Closing an energy window from both sides: 8 electrons in 7 orbitals of uracil with its O1–C2 bond stretched to 1.95 Å

Uracil (C₄H₄N₂O₂, SMILES O=c1cc[nH]c(=O)[nH]1, with its heavy atoms numbered from the left), with its O1–C2 bond stretched from 1.21 to 1.95 Å. It lies in the xy plane. Bond lengths in Å: C3–C4 1.34. We keep 8 electrons in 7 atom-centred combinations of RHF/6-31G orbitals, and freeze the other 50. They are 1 = p(O1→C2), 2 = sp(C2→O1), 3 = pz(O1), 4 = p(O1), 5 = pz(C3), 6 = pz(C4), 7 = pz(C2).

H = Σ h_pq E_pq + ½ Σ (pq|rs)(E_pq E_rs − δ_qr E_ps), where E_pq = a_p†a_q + b_p†b_q, and a and b annihilate up and down electrons. Our bounds are for this finite model, defined by these rounded integrals, with h_pq = h_qp, (pq|rs) = (qp|rs) = (rs|pq) and all others zero. All energies are in millihartree.
h11 = −3761, h22 = −2902, h33 = −3632, h44 = −3625, h55 = −1937, h66 = −1478, h77 = −2337, h12 = −98, h14 = −2, h24 = −5, h35 = −2, h37 = −18, h56 = −160, h57 = −95, h67 = −34
(11|11) = 822, (11|22) = 360, (11|33) = 717, (11|44) = 713, (11|55) = 175, (11|66) = 126, (11|77) = 266, (22|22) = 721, (22|33) = 322, (22|44) = 323, (22|55) = 279, (22|66) = 184, (22|77) = 555, (33|33) = 776, (33|44) = 695, (33|55) = 168, (33|66) = 122, (33|77) = 247, (44|44) = 766, (44|55) = 169, (44|66) = 122, (44|77) = 246, (55|55) = 606, (55|66) = 324, (55|77) = 301, (66|66) = 593, (66|77) = 206, (77|77) = 579
(12|12) = 8, (13|13) = 42, (14|14) = 41, (17|17) = 1, (23|23) = 2, (24|24) = 2, (25|25) = 1, (27|27) = 71, (34|34) = 38, (37|37) = 1, (56|56) = 6, (57|57) = 4, (67|67) = 2
(11|12) = −25, (11|35) = 2, (11|37) = −4, (11|57) = −4, (11|67) = 2, (22|12) = 8, (22|35) = 1, (22|37) = −1, (22|56) = −1, (22|57) = −15, (22|67) = 7, (33|12) = −23, (33|35) = 2, (33|37) = −6, (33|57) = −3, (33|67) = 2, (44|12) = −22, (44|35) = 2, (44|37) = −5, (44|57) = −3, (44|67) = 2, (55|14) = 2, (55|24) = 5, (55|35) = 1, (55|37) = −2, (55|56) = −4, (55|57) = −9, (55|67) = 6, (66|24) = 1, (66|37) = −2, (66|56) = −9, (66|67) = 6, (77|35) = 1, (77|37) = −7, (77|56) = −1, (77|57) = −12, (77|67) = 5
(12|37) = 2, (13|17) = 1, (13|23) = −1, (13|27) = 6, (14|24) = −1, (15|27) = 1, (17|23) = 1, (17|27) = 2, (23|27) = 3, (25|27) = −5, (26|27) = 2

We want a narrow window on the energy E of the lowest singlet. Is the lower bound or the trial state more at fault? The variational 2-RDM (two-electron reduced density matrix) lower bound, or bootstrap, is a semidefinite program. Its unknowns are the one- and two-body moments (expectation values), and it minimizes ⟨H⟩ under conditions that the true state meets. The moments that it finds, the minimizer, need not be those of any state. They can be taken real, and averaged over spin rotations and the changes of orbitals' signs that leave H unchanged. We start with the sum rules ⟨N⟩ = 8, ⟨E_pq N⟩ = 8⟨E_pq⟩ and ⟨S²⟩ = 0, and with ⟨O†O⟩ ≥ 0 for every O that removes two electrons (the P condition), adds two (Q) or moves one (G). At each step we try further conditions, going on to larger ones, up to a limit, if none gains much. We shortlist them by their results, and from that list keep the cheapest that gains at least three quarters as much as the best. We then try some larger trial states, and take the smallest that would gain more than that condition did. As if full CI were out of reach, we allow at most 416 coefficients.

For orbital 1, say, α1 = a1†a1, β1 = b1†b1, n1 = E11, m1 = 2 − n1, q1 = n1 − 1, S1 is its spin, and s1 projects on single occupation. A configuration lists the number of electrons in each orbital. The upper bound comes from a cheap configuration-interaction (CI) trial state, here CI with a fixed number of electrons in each group of orbitals (2 in {1,2}, 2 in {3,7}, 2 in {4}, 2 in {5,6}), at −14287.215. Its main configurations, with their weights rounded down, are 1112111 25.0%, 1122110 16.6%, 0222110 15.9%, 1112201 7.7%, 1122200 5.8%, 2012111 5.7%. We pair the orbitals whose charges are most anticorrelated in the minimizer, and later add configurations in order of their gains in perturbation theory. Numbers are computed in floating point unless they are called proved. Proved bounds are rounded outwards. Unproved energies and gains can be off by 1 in their last digit, as we round them so that they add up. Working uses the printed numbers, an expectation value given without working uses the unrounded moments, and a 0 may be a small number rounded.

Step 1. P, Q and G give −14374.535, which leaves a gap of 87.320. We show a few of the moments, rounded, in units of 10⁻⁴. We mostly pick ones that differ a lot from the trial state's, or that a test below depends on.
moment | meaning | trial state | minimizer
s1 | p(O1→C2) singly occupied | 6222 | 6021
q5q7 | excess electrons in pz(C3) times excess electrons in pz(C2) | −595 | −1464
S1·S2 | spin correlation of p(O1→C2) and sp(C2→O1) | −4480 | −4517
S3·S6 | spin correlation of pz(O1) and pz(C4) | 19 | −922
S5·S7 | spin correlation of pz(C3) and pz(C2) | 19 | −1395
E75 | an electron from pz(C3) to pz(C2) | 0 | 4594
E72² | a pair from sp(C2→O1) to pz(C2) | 0 | −828
Against the trial state, the minimizer changes the terms of H that move no electrons by −8.63. Among the others, it saves most on moving an electron from pz(C3) to pz(C2) (−120.98).

Erdahl's T1 condition is ⟨O†O + OO†⟩ ≥ 0 for any sum O of products of three annihilators. The three-body terms cancel. T2 is like T1, but for products of a creator followed by two annihilators. The negative eigenvalues of the whole T1 matrix, over spin orbitals, add up to −6243 in those units, with most weight on products of the orbitals 567 (8%), 127 (5%), 123 (5%) and 156 (4%). Those of T2 add up to −31894, led by 1†12 (3%), 2†12 (2%), 1†27 (2%) and 7†13 (2%).

To find the numbered tests, we scan thousands of simple inequalities at the minimizer, and pick a few that it breaks, favouring short ones with a large estimated gain.

(1) W = 8 S1·S2 + 3 S1·S7 vanishes unless p(O1→C2) has an unpaired electron. If only orbital 2 has one too, W ≥ −6, and if only 7 has, W ≥ −9/4. If both have, W is 11/4 in the quartet and −25/4 or ¾ in the doublets. So W ≥ −(25/4) s1.
⟨(25/4) s1 + 8 S1·S2 + 3 S1·S7⟩ = (25/4)(6021) + 8(−4517) + 3(−719) ≈ −662, which is impossible. The trial state gives 665. Mixing in 662/1327 ≈ 50% of the trial state would repair it, so alone it can close at most that much of the gap.

(2) X = α5 + α6 + α7 − 1 takes integer values, so X(X − 1) ≥ 0.
⟨½X(X − 1)⟩ = ⟨1 − α5 − α6 − α7 + α5α6 + α5α7 + α6α7⟩ = 10000 − 5322 − 3850 − 2662 + 110 + 661 + 996 = −67, which is impossible. The trial state gives 0.

T2′ extends T2 by letting each of its two squares add its own single annihilators, on any of the same orbitals, to O. Braces limit O to some orbitals. Three sets in braces give the orbitals for each of O's three factors. We can ask that a few orbitals have a positive reduced density matrix, with only the electron numbers and spins that the other orbitals can complete. Its higher moments are new unknowns, shared with any other condition on those orbitals.
A condition's cost is its number of Lagrange multipliers: one for an equation or inequality, and r(r + 1)/2 for each spin block with r rows, which makes 3724 for P, Q and G. Its least eigenvalue is that of its matrix at the current minimizer, in the moments' units, with a row for each distinct product of operators. Its gain is the rise in the bound when we add it and solve again. A density matrix has a row for each allowed state. Higher moments are chosen to make the least eigenvalue as large as possible, even where kept conditions share them.
To search for good orbitals for a type of condition, we estimate the gains of many choices, solve with up to three of the most promising, and list the best. Other candidates may just take the orbitals of a numbered test. In all we solve with 11 conditions, and list 6.
condition | cost | least eigenvalue | gain
(1) alone | 1 | – | 0.236
(2) alone | 1 | – | 1.114
density matrix of {5,6,7} | 105 | −12 | 4.811
T2′ on {1,2}†{7}{1,2} | 115 | −139 | 0.757
T1 on {2,5,6,7} | 220 | −177 | 4.401
density matrices of {1,2,3}, {1,2,7} and {5,6,7} | 315 | −13 | 8.413
We keep the density matrices of {1,2,3}, {1,2,7} and {5,6,7}, and the gap falls to 78.907.

We can also lower the upper bound. The trial state has 37 coefficients, one for each spin-adapted configuration, and we try some with more.
trial state | coefficients | fall in energy
the same CI with 1122011, 0222011 and 1122101 added | 42 | 21.790
CISD (up to two electrons moved from 1112111) | 335 | 18.794
multireference CISD (up to two electrons moved from 1112111 or 1122110) | 359 | 62.943
multireference CISD (up to two electrons moved from 1112111, 1122110 or 0222110) | 370 | 64.090
We move to the same CI with 1122011, 0222011 and 1122101 added, at −14309.005, and the gap falls to 57.117.

Step 2. The unit is now 10⁻³.
moment | meaning | trial state | minimizer
S3·S6 | spin correlation of pz(O1) and pz(C4) | 3 | −59
S5·S6 | spin correlation of pz(C3) and pz(C4) | −480 | −390
S5·S7 | spin correlation of pz(C3) and pz(C2) | −7 | −106
E75 | an electron from pz(C3) to pz(C2) | 167 | 444
E72² | a pair from sp(C2→O1) to pz(C2) | 0 | −66

The negative eigenvalues of T1 add up to −317, led by 567 (6%), 156 (4%), 157 (4%) and 256 (4%). Those of T2 add up to −1515, led by 1†12 (2%), 1†27 (2%), 2†12 (2%) and 2†13 (2%).

Doublet or quartet limits O to that spin.
We solve with 24 conditions, and list 9. From a long list like this one we also drop some at random, but never the best of all.
condition | cost | least eigenvalue | gain
density matrix of {5,6,7} | 105 | 0 | 0.000
T2′ on {1,2}†{4}{1,2} | 115 | −2.4 | 0.047
T1 on {1,2}{3,5}{6,7} | 172 | −8.3 | 0.318
quartet T2 on {3,5,6,7} | 300 | −4.7 | 0.533
T1 on {1,2,3,5,7} | 875 | −9.1 | 0.957
density matrix of {1,2,3,4} | 902 | −0.24 | 3.522
T1 on {1,2,3,5,6,7} | 2695 | −14 | 3.977
quartet T2 on {1,2,3,5,6,7} | 4095 | −13 | 3.581
T2′ on {1,2,3,5,7}†{1,2,3,7}{1,2,3,7} | 4560 | −14 | 2.332
The last addition has cut the gain of the density matrix of {5,6,7} from 4.811 to 0.000. We keep the density matrix of {1,2,3,4}, and the gap falls to 53.595.

trial state | coefficients | fall in energy
the same CI with 0222101, 1112012, 2022011, 1112102, 2022101, 1112210, 0022112 and 2202110 added | 53 | 31.134
CI with at most two singly occupied orbitals | 245 | −170.661
multireference CISD (up to two electrons moved from 1122110 or 0222110) | 253 | 27.043
multireference CISD (up to two electrons moved from 1122110, 0222110 or 1112111) | 370 | 42.300
We move to the same CI with 0222101, 1112012, 2022011, 1112102, 2022101, 1112210, 0022112 and 2202110 added, at −14340.139, and the gap falls to 22.461.

Step 3. The unit is now 10⁻⁴.
moment | meaning | trial state | minimizer
m3 | holes in pz(O1) | 2661 | 3737
q7 | excess electrons in pz(C2) | −5974 | −4711
S3·S6 | spin correlation of pz(O1) and pz(C4) | −159 | −649
E73 | an electron from pz(O1) to pz(C2) | 5270 | 5709
E75 | an electron from pz(C3) to pz(C2) | 3482 | 4397
Against the trial state, the minimizer changes the terms of H that move no electrons by +1.35. Among the others, it saves most on moving an electron from pz(C3) to pz(C2) (−24.18).

The negative eigenvalues of T1 add up to −2922, led by 567 (6%), 237 (5%), 227 (4%) and 157 (4%). Those of T2 add up to −14695, led by 2†13 (3%), 1†27 (3%), 2†12 (2%) and 1†12 (2%).

We solve with 8 conditions, and list 5.
condition | cost | least eigenvalue | gain
density matrix of {1,2,3,7} | 902 | −3.0 | 2.751
T1 on {1,2,5,7}{1,2,5,7}{2,3,5,6,7} | 1514 | −126 | 1.937
density matrices of {1,2,3,7} and {2,5,6,7} | 1804 | −3.0 | 4.405
T2′ on {1,2,3,7}†{1,7}{1,2,3,7} | 1806 | −81 | 1.007
T1 on {1,2,3,5,6,7} | 2695 | −134 | 3.372
We keep the density matrices of {1,2,3,7} and {2,5,6,7}, and the gap falls to 18.056.

trial state | coefficients | fall in energy
the same CI with 2012012, 1122002, 2012102, 0212012, 0222002, 0022202, 0212102 and 2202200 added | 61 | 9.566
CISD (up to two electrons moved from 0222110) | 145 | −41.530
CISDT (up to three electrons moved from 0222110) | 345 | 0.233
multireference CISD (up to two electrons moved from 0222110, 1122110 or 1112111) | 370 | 11.166
We move to the same CI with 2012012, 1122002, 2012102, 0212012, 0222002, 0022202, 0212102 and 2202200 added, at −14349.705, and the gap falls to 8.490.

Step 4.
moment | meaning | trial state | minimizer
m4 | holes in p(O1) | 0 | 263
S5·S7 | spin correlation of pz(C3) and pz(C2) | −796 | −992
S6·S7 | spin correlation of pz(C4) and pz(C2) | −264 | −121
E75 | an electron from pz(C3) to pz(C2) | 4035 | 4373
E14² | a pair from p(O1) to p(O1→C2) | 0 | −906

The negative eigenvalues of T1 add up to −1689, led by 456 (7%), 137 (6%), 237 (6%) and 127 (6%). Those of T2 add up to −7553, led by 1†37 (2%), 1†27 (2%), 6†56 (2%) and 1†12 (2%).

We solve with 8 conditions, and list 7.
condition | cost | least eigenvalue | gain
density matrices of {1,2,5}, {1,2,6}, {1,3,5} and {1,3,6} | 420 | 1.3 | 0.000
density matrix of {2,3,5,7} | 902 | −0.86 | 1.119
T1 on {1,2,3,5,6,7} | 2695 | −66 | 0.921
all of T1 | 6958 | −82 | 1.063
T2′ on {3,5,6,7}†{2,6,7}{1,2,3,5,6,7} | 8436 | −70 | 0.580
T2 on {1,2,3,5,6,7}†{2,5,6,7}{1,2,3,5,6,7} | 22098 | −87 | 1.200
T2 on {1,2,3,5,6,7}†{2,5,6,7}{1,3,4,5,6,7} | 33381 | −87 | 1.187
We keep the density matrix of {2,3,5,7}, and the gap falls to 7.371.

trial state | coefficients | fall in energy
the same CI with 2012210, 1112120 and 2220110 added | 65 | 1.710
the same CI with 2012210, 1112120, 2220110, 0212210, 2202020, 2022002, 0022022 and 2202101 added | 70 | 3.405
multireference CISD (up to two electrons moved from 0222110, 1122110 or 1112111) | 370 | 1.600
We move to the same CI with 2012210, 1112120 and 2220110 added, at −14351.415, and the gap falls to 5.661.

Step 5.
moment | meaning | trial state | minimizer
m4 | holes in p(O1) | 14 | 299
S4·S6 | spin correlation of p(O1) and pz(C4) | 0 | −57
S4·S7 | spin correlation of p(O1) and pz(C2) | 0 | −64
E75 | an electron from pz(C3) to pz(C2) | 4135 | 4336
E14² | a pair from p(O1) to p(O1→C2) | −218 | −905
Against the trial state, the minimizer changes the terms of H that move no electrons by −0.04. Among the others, it saves most on moving an electron from pz(C3) to pz(C2) (−5.12), then a pair from p(O1) to p(O1→C2) (−2.82).

The negative eigenvalues of T1 add up to −1722, led by 456 (6%), 567 (6%), 466 (5%) and 127 (5%). Those of T2 add up to −8073, led by 5†46 (2%), 6†56 (2%), 5†56 (2%) and 1†56 (2%).

We solve with 6 conditions, and list 5.
condition | cost | least eigenvalue | gain
density matrices of {1,2,5}, {1,2,6}, {1,3,5} and {4,5,6} | 420 | −1.9 | 0.007
density matrix of {3,5,6,7} | 902 | −0.95 | 0.855
all of T1 | 6958 | −125 | 0.553
quartet T2 | 10878 | −109 | 0.649
T2 on {1,2,3,5,6,7}†{2,5,6,7}{1,2,3,5,6,7} | 22098 | −85 | 0.740
We keep the density matrix of {3,5,6,7}, and the gap falls to 4.806.

trial state | coefficients | fall in energy
the same CI with 0212210, 2220200 and 2202020 added | 68 | 1.308
the same CI with 0212210, 2220200, 2202020, 2022002, 0022022, 2012120, 2202101 and 2220020 added | 73 | 2.546
We move to the same CI with 0212210, 2220200 and 2202020 added, at −14352.723, and the gap falls to 3.498.

We stop here, as the conditions' gains have become small next to their total so far.

These five additions cost 4825. Leaving out each addition in turn would lose 0.000, 3.931, 2.531, 1.100 and 0.855. So the density matrices of {1,2,3}, {1,2,7} and {5,6,7} could now be dropped. For comparison, with the last trial state, P, Q and G would leave 10.040 with all of T1 at a cost of 6958, or 4.858 with all of T2′ at a cost of 74781.

For the conditions that we kept, the Lagrange multipliers write H as a constant plus terms with nonnegative expectation values (a sum-of-squares certificate, too long to print). Rounding them and the trial state, checking in exact arithmetic and rounding the result outwards proves −14356.222 ≤ E ≤ −14352.723.
Evaluating the certificate in the trial state shows where the remaining gap is, rounded so as to add up: 0.066 in P, 0.090 in Q, 0.204 in G, 1.075 in the density matrix of {1,2,3,4}, 0.925 in the density matrices of {1,2,3,7} and {2,5,6,7}, 0.469 in the density matrix of {2,3,5,7} and 0.669 in the density matrix of {3,5,6,7}. The other condition has under 0.001. Full CI, which is affordable here, gives −14355.238, so 2.515 of the gap is the trial state's own error.